Two-sided bounds on the four lowest S levels of charges −3, −1, +4 with masses 1, 4, ∞

Particles 1, 2 and 3 have charges −3, −1, +4 and masses 1, 4, ∞, and move in continuous space. With ħ = 1,
H = p₁²/2 + p₂²/8 − 12/r₁ − 4/r₂ + 3/r₁₂,
where r₁ and r₂ are measured from particle 3.
The S sector has L = 0 and even parity. Its continuum starts at E∞ = −72, the 1s energy of the pair (1, 3). Enclose its lowest levels E₁ ≤ E₂ ≤ E₃ ≤ E₄, relative to the binding energies Bₖ = E∞ − Eₖ.

Bounds and the final ranges are rounded outwards (lower ends down, upper ends up). Gaps, shortfalls and percentages in the text come from the printed numbers, unless stated otherwise.

Dropping the repulsion. Removing the positive term 3/r₁₂ lowers every level and leaves the hydrogenic energies −72/n₁² − 32/n₂², of which those with both particles above 1s lie in the continuum. So E₁ ≥ −104.0000 (1s1s), E₂ ≥ −80.0000 (1s2s), E₃ ≥ −75.5556 (1s3s), E₄ ≥ −74.0000 (1s4s) and E₅ ≥ −73.2800 (1s5s). Particle 1's orbital is named first. The radial functions begin 1s ∝ exp(−12r₁), 1s ∝ exp(−16r₂), 2s ∝ (1 − 8r₂) exp(−8r₂), 3s ∝ (1 − (32/3)r₂ + 19.0r₂²) exp(−(16/3)r₂) and 4s ∝ (1 − 12r₂ + 32r₂² − (64/3)r₂³) exp(−4r₂).

Bazley's projection. Part of the repulsion can be put back: summed over the lowest j of these states, Cauchy–Schwarz gives 1/r₁₂ ≥ Σ |m⟩(D⁻¹)ₘₙ⟨n| with Dₘₙ = ⟨m|r₁₂|n⟩. For 1s1s, 1s2s, 1s3s and 1s4s,
D ≈ [0.161, −0.0255, −0.0106, −0.00629; −0.0255, 0.398, −0.110, −0.0460; −0.0106, −0.110, 0.855, −0.234; −0.00629, −0.0460, −0.234, 1.51],
3D⁻¹ ≈ [18.9, 1.36, 0.462, 0.192; 1.36, 8.00, 1.16, 0.429; 0.462, 1.16, 3.84, 0.632; 0.192, 0.429, 0.632, 2.10],
whose diagonal keeps 74%, 83%, 82% and 77% of their mean repulsions 25.6, 9.67, 4.66 and 2.72. Adding such a matrix, unrounded, to the j energies and diagonalizing gives the bounds below, for some of the j tried. States left out keep their energies, and are named in brackets where they set a bound.
j | up to | E₁ ≥ | E₂ ≥ | E₃ ≥ | E₄ ≥ | E₅ ≥
1 | 1s1s | −85.3440 | −80.0000 (1s2s) | −75.5556 (1s3s) | −74.0000 (1s4s) | −73.2800 (1s5s)
2 | 1s2s | −85.2659 | −75.5556 (1s3s) | −74.0000 (1s4s) | −73.2800 (1s5s) | −72.8889 (1s6s)
4 | 1s4s | −85.2405 | −73.2800 (1s5s) | −73.0090 | −72.8889 (1s6s) | −72.6531 (1s7s)
5 | 1s5s | −85.2370 | −73.0090 | −72.8889 (1s6s) | −72.6531 (1s7s) | −72.5000 (1s8s)
6 | 1s6s | −85.2349 | −73.0090 | −72.6531 (1s7s) | −72.5000 (1s8s) | −72.3951 (1s9s)
13 | 1s13s | −85.2310 | −73.0090 | −72.3409 | −72.1704 | −72.1633 (1s14s)
14 | 1s14s | −85.2309 | −73.0090 | −72.3409 | −72.1704 | −72.1423 (1s15s)
15 | 1s15s | −85.2307 | −73.0090 | −72.3409 | −72.1704 | −72.1250 (1s16s)
16 | 1s16s | −85.2306 | −73.0090 | −72.3409 | −72.1704 | −72.1108 (1s17s)
17 | 1s17s | −85.2306 | −73.0090 | −72.3409 | −72.1704 | −72.1020
24 | 1s24s | −85.2302 | −73.0090 | −72.3409 | −72.1704 | −72.1020

Temple and Lehmann. Take the bound on E₅ as ρ = −72.102. No level lies between E₄ and ρ, so (H − E₄)(H + 72.102) ≥ 0. Any ψ with ⟨H⟩ < −72.102 and variance σ² then gives E₄ ≥ ⟨H⟩ − σ²/(−72.102 − ⟨H⟩). Temple's bound uses the fourth Rayleigh–Ritz function, and Lehmann's the function that maximizes the right-hand side, among
ψ = P(Ω) exp(−12r₁ − 0.92r₂) + P(Ω − 1) exp(−14r₁ − 14r₂),
where each P(n) is any polynomial of degree n in r₁, r₂, r₁₂ (absent for n < 0). For φ = exp(−12r₁ − 0.92r₂), with θᵢ the angle at particle i,
Hφ/φ ≈ −72.1058 − 3.77/r₂ + 3/r₁₂,
[H, r₁₂]φ/φ ≈ −1.25/r₁₂ + 12 cos θ₁ + 0.23 cos θ₂,
so a factor 1 + 2.4r₁₂ cancels φ's pole at r₁₂ = 0. The table gives the Ritz upper bound, that function's variance, the two lower bounds, and the gap from Lehmann to Ritz.
Ω | terms | Ritz | σ² | Temple | Lehmann | gap/B₄ | seconds
1 | 5 | 0.17 | 1840 | – | – | – | 0.01
2 | 14 | −72.114888 | 9.48 | −808 | −72.30 | 1.2 | 0.02
3 | 30 | −72.150739 | 0.538 | −84 | −72.192 | 0.26 | 0.04
4 | 55 | −72.157040 | 0.139 | −74.7 | −72.170 | 0.082 | 0.1
5 | 91 | −72.158407 | 0.0260 | −72.62 | −72.1676 | 0.058 | 0.4
6 | 140 | −72.158614 | 0.00506 | −72.248 | −72.1637 | 0.032 | 0.9
7 | 204 | −72.158641 | 7.47e-4 | −72.172 | −72.1604 | 0.011 | 2
8 | 285 | −72.158644 | 1.91e-4 | −72.1621 | −72.15934 | 0.0044 | 4
Up to Ω = 1 the Ritz value exceeds −72.102, so no lower bound is given. At Ω = 3, by the unrounded values, Lehmann gives up about 0.0012 in ⟨H⟩ to cut σ² from 0.538 to 0.00200. Interval arithmetic certifies −72.15934 ≤ E₄ ≤ −72.158644, and the upper bound gives the scale B₄ ≈ 0.1586.

A certificate of 11 terms:
ψ = (1 − 5.6r₂ − 0.06r₁₂ + 6.5r₂² + 0.035r₁₂² − 1.7r₂³ − 0.0054r₁₂³) exp(−12r₁ − 0.92r₂) + (−10r₂ + 2.9r₁₂ − 20r₁r₂ − 12r₂r₁₂) exp(−14r₁ − 14r₂)
has ⟨H⟩ ≈ −72.1522 and σ² ≈ 0.002148. Subtracting 0.002148/0.0502 gives E₄ ≥ −72.195, which is 0.23 B₄ short of the upper bound. Refitting without each term in turn, with unrounded coefficients, multiplies the shortfall by 1.4, 1.7, 1.0, 2.3, 1.1, 3.4, 1.1, 1.2, 1.1, 1.1, 1.0. With so few terms the bound is still weaker than Bazley's −72.1704.

What mattered for E₄. With the space at Ω = 5 restricted in one way at a time, the unrounded bounds lie this far from the unrounded Ritz value at Ω = 8, in units of B₄:
restriction | terms | Ritz above | Lehmann below
full space | 91 | 0.0015 | 0.056
without exp(−14r₁ − 14r₂) | 56 | 0.11 | 0.076
no r₁₂ in P | 36 | 0.0077 | 0.086
even powers of r₁₂ in P | 56 | 0.0030 | 0.074
P linear in r₁₂ | 61 | 0.0016 | 0.069
P quadratic in r₁₂ | 77 | 0.0015 | 0.058
exact cusps for each exponential | 59 | 0.035 | 0.073

Level 3. The lower bound on E₄, rounded down, now serves as ρ = −72.16, with
ψ = P(Ω) exp(−12r₁ − 1.2r₂) + P(Ω − 1) exp(−14r₁ − 14r₂). Its first term has Hφ/φ ≈ −72.18 − 3.7/r₂ + 3/r₁₂.
Ω | terms | Ritz | σ² | Temple | Lehmann | gap/B₃ | seconds
1 | 5 | −71.23 | 613 | – | – | – | 0.01
2 | 14 | −72.28 | 2.57 | −94 | −72.41 | 0.42 | 0.02
3 | 30 | −72.302 | 0.531 | −76.1 | −72.316 | 0.045 | 0.04
4 | 55 | −72.3071 | 0.111 | −73.07 | −72.3116 | 0.015 | 0.2
5 | 91 | −72.3077 | 0.0151 | −72.41 | −72.3110 | 0.011 | 0.4
6 | 140 | −72.3077 | 0.00312 | −72.329 | −72.3100 | 0.0075 | 0.8
7 | 204 | −72.3078 | 4.95e-4 | −72.3112 | −72.3089 | 0.0036 | 2
8 | 285 | −72.30780 | 2.19e-4 | −72.3093 | −72.30833 | 0.0017 | 4
Up to Ω = 1 the Ritz value exceeds −72.16, so no lower bound is given. So −72.30833 ≤ E₃ ≤ −72.30780, and the upper bound gives the scale B₃ ≈ 0.3078.

A certificate of 10 terms:
ψ = (1 − 12r₂ + 32r₂² − 1.1r₁r₂ + 0.19r₂r₁₂ + 1.1r₁r₁₂ − 16r₂³ + 0.89r₁r₂² − 0.11r₂²r₁₂ − 0.89r₁r₂r₁₂) exp(−12r₁ − 1.2r₂)
has ⟨H⟩ ≈ −72.2144 and σ² ≈ 0.00572. Subtracting 0.00572/0.0544 gives E₃ ≥ −72.320, which is 0.040 B₃ short of the upper bound. Refitted without each term in turn, the shortfall grows by factors of 1.3, 1.8, 4.1, 1.1, 1.1, 1.1, 10, 1.1, 1.2, 1.1.

Where the slack in E₃ is. By quadrature, each range of the larger distance holds these shares of the Ritz function's probability and variance:
max(r₁, r₂) | probability at Ω = 5 | σ² at Ω = 2 | σ² at Ω = 5
below 0.04 | < 0.1% | 17.1% | 21.0%
0.04 to 0.3 | 0.5% | 75.5% | 58.3%
0.3 to 2 | 27.7% | 6.3% | 14.9%
2 to 6 | 71.7% | 1.1% | 2.0%
above 6 | 0.1% | < 0.1% | 3.8%

Level 2. The lower bound on E₃, rounded down, now serves as ρ = −72.309, with
ψ = P(Ω) exp(−12r₁ − 1.8r₂) + P(Ω − 1) exp(−14r₁ − 14r₂). Its first term has Hφ/φ ≈ −72.405 − 3.55/r₂ + 3/r₁₂.
Ω | terms | Ritz | σ² | Temple | Lehmann | gap/B₂ | seconds
1 | 5 | −72.65 | 19.87 | −131 | −73.59 | 1.1 | 0.01
2 | 14 | −72.812 | 5.39 | −84 | −72.889 | 0.092 | 0.02
3 | 30 | −72.8366 | 0.756 | −74.3 | −72.8458 | 0.011 | 0.05
4 | 55 | −72.8392 | 0.128 | −73.09 | −72.8445 | 0.0063 | 0.2
5 | 91 | −72.8395 | 0.0162 | −72.871 | −72.8433 | 0.0045 | 0.4
6 | 140 | −72.83956 | 0.00466 | −72.8484 | −72.8418 | 0.0027 | 1
7 | 204 | −72.83956 | 0.00136 | −72.8422 | −72.8407 | 0.0014 | 3
8 | 285 | −72.83956 | 7.05e-4 | −72.8409 | −72.84014 | 6.9e-4 | 5
At Ω = 2, by the unrounded values, Lehmann gives up about 0.36 in ⟨H⟩ to cut σ² from 5.39 to 0.0618. So −72.84014 ≤ E₂ ≤ −72.83956, and the upper bound gives the scale B₂ ≈ 0.8396.

A certificate of 9 terms:
ψ = (1 − 10r₂ + 18r₂² + 0.43r₂r₁₂ + 14r₂³ − 2.6r₁r₂² + 2.6r₁r₂r₁₂) exp(−12r₁ − 1.8r₂) + (−1.2 − 2.6r₁) exp(−14r₁ − 14r₂)
has ⟨H⟩ ≈ −72.4086 and σ² ≈ 0.0443. Subtracting 0.0443/0.0996 gives E₂ ≥ −72.854, which is 0.017 B₂ short of the upper bound. Refitted without each term in turn, the shortfall grows by factors of 1.3, 1.9, 2.0, 2.2, 3.7, 2.3, 2.3, 1.1, 1.1.

Lehmann's bound on E₂ at Ω = 5, with other proved values of ρ, each rounded down, and its shortfall from the upper bound −72.83956:
level that ρ bounds, and how | ρ | E₂ ≥ | shortfall/B₂
E₃, Bazley, j = 6 | −72.654 | −72.8767 | 0.044
E₃, Bazley, j = 24 | −72.341 | −72.8523 | 0.015
E₃, as above | −72.309 | −72.8433 | 0.0045
Taking E∞ for ρ, as if no level lay between, would return −72.17, which exceeds the upper bound and is false.

Level 1. The lower bound on E₂, rounded down, now serves as ρ = −72.85, with
ψ = P(Ω) exp(−12r₁ − 11r₂) + P(Ω − 1) exp(−13r₁ − 16r₂) + P(Ω − 1) exp(−34r₁ − 34r₂). Its first term has Hφ/φ ≈ −87.125 − 1.25/r₂ + 3/r₁₂.
Ω | terms | Ritz | σ² | Temple | Lehmann | gap/B₁ | seconds
0 | 1 | −79.36 | 388 | −139 | −139 | 6.6 | 0.01
1 | 6 | −80.65 | 131 | −98 | −90.0 | 1.0 | 0.01
2 | 18 | −80.99 | 12.0 | −82.5 | −81.56 | 0.063 | 0.03
3 | 40 | −81.0132 | 0.709 | −81.101 | −81.058 | 0.0050 | 0.09
4 | 75 | −81.0138 | 0.05144 | −81.0202 | −81.0176 | 4.2e-4 | 0.3
5 | 126 | −81.01383 | 0.00613 | −81.01459 | −81.01423 | 4.4e-5 | 0.8
6 | 196 | −81.013840 | 8.72e-4 | −81.01395 | −81.013899 | 6.5e-6 | 2
7 | 288 | −81.013840 | 2.05e-4 | −81.013866 | −81.013856 | 1.8e-6 | 5
So −81.013856 ≤ E₁ ≤ −81.013840, and the upper bound gives the scale B₁ ≈ 9.014.

A certificate of 8 terms:
ψ = (1 − 5.2r₂ + 3.9r₁r₂ − 3.8r₁r₁₂) exp(−12r₁ − 11r₂) + (−1.9 − 2.2r₁ − 2r₁₂ + 2.6r₁₂²) exp(−13r₁ − 16r₂)
has ⟨H⟩ ≈ −80.804 and σ² ≈ 8.46. Subtracting 8.46/7.954 gives E₁ ≥ −81.87, which is 0.095 B₁ short of the upper bound. Refitted without each term in turn, the shortfall grows by factors of 2.2, 3.0, 2.9, 3.9, 6.6, 6.7, 12, 1.6.

Uncertified moments of three trial functions for E₁, where a cusp is the mean logarithmic slope of ψ at contact:
function | Ritz, Ω = 1 | Lehmann, Ω = 1 | Ritz, Ω = 7
⟨r₁⟩ | 0.1367 | 0.1346 | 0.1405
⟨r₂⟩ | 0.1270 | 0.1587 | 0.1251
⟨r₁₂⟩ | 0.2002 | 0.2243 | 0.2016
⟨1/r₁₂⟩ | 6.862 | 6.181 | 6.739
cusp in r₁ (Kato's value: −12) | −11.17 | −11.88 | −12.00
cusp in r₂ (Kato's value: −16) | −13.94 | −14.62 | −16.00
cusp in r₁₂ (Kato's value: 2.4) | 1.37 | 1.71 | 2.40

Bazley's slack. At j = 24, with an eigenvector of about 0.994 1s1s − 0.10 1s2s − 0.027 1s3s − 0.013 1s4s + …, the bound E₁ ≥ −85.2302 falls short of the best upper bound by 0.47 B₁. By the unrounded bounds, adding the single state 2s2s recovers 0.060% of the shortfall, 2p2p 1.2%, 2s3s 0.0081%, 2p3p 0.14%, 3s2s 0.0071% and 3p2p 0.12%. These gains needn't add, and these states together recover 2.1%.

What follows. Far out, particle 2 feels −1/r and has reduced mass 4, so B = 2/ν² defines an effective quantum number ν. The last 3 columns show how far each lower bound falls short of the best upper one, divided by that level's scale.
k | Bₖ | ν | no repulsion | Bazley | Lehmann
1 | 9.013840 to 9.013856 | 0.471 to 0.472 | 2.6 | 0.47 | 1.8e-6
2 | 0.83956 to 0.84014 | 1.542 to 1.544 | 8.5 | 0.20 | 6.9e-4
3 | 0.30780 to 0.30833 | 2.546 to 2.550 | 11 | 0.11 | 0.0017
4 | 0.158644 to 0.159340 | 3.542 to 3.551 | 12 | 0.074 | 0.0044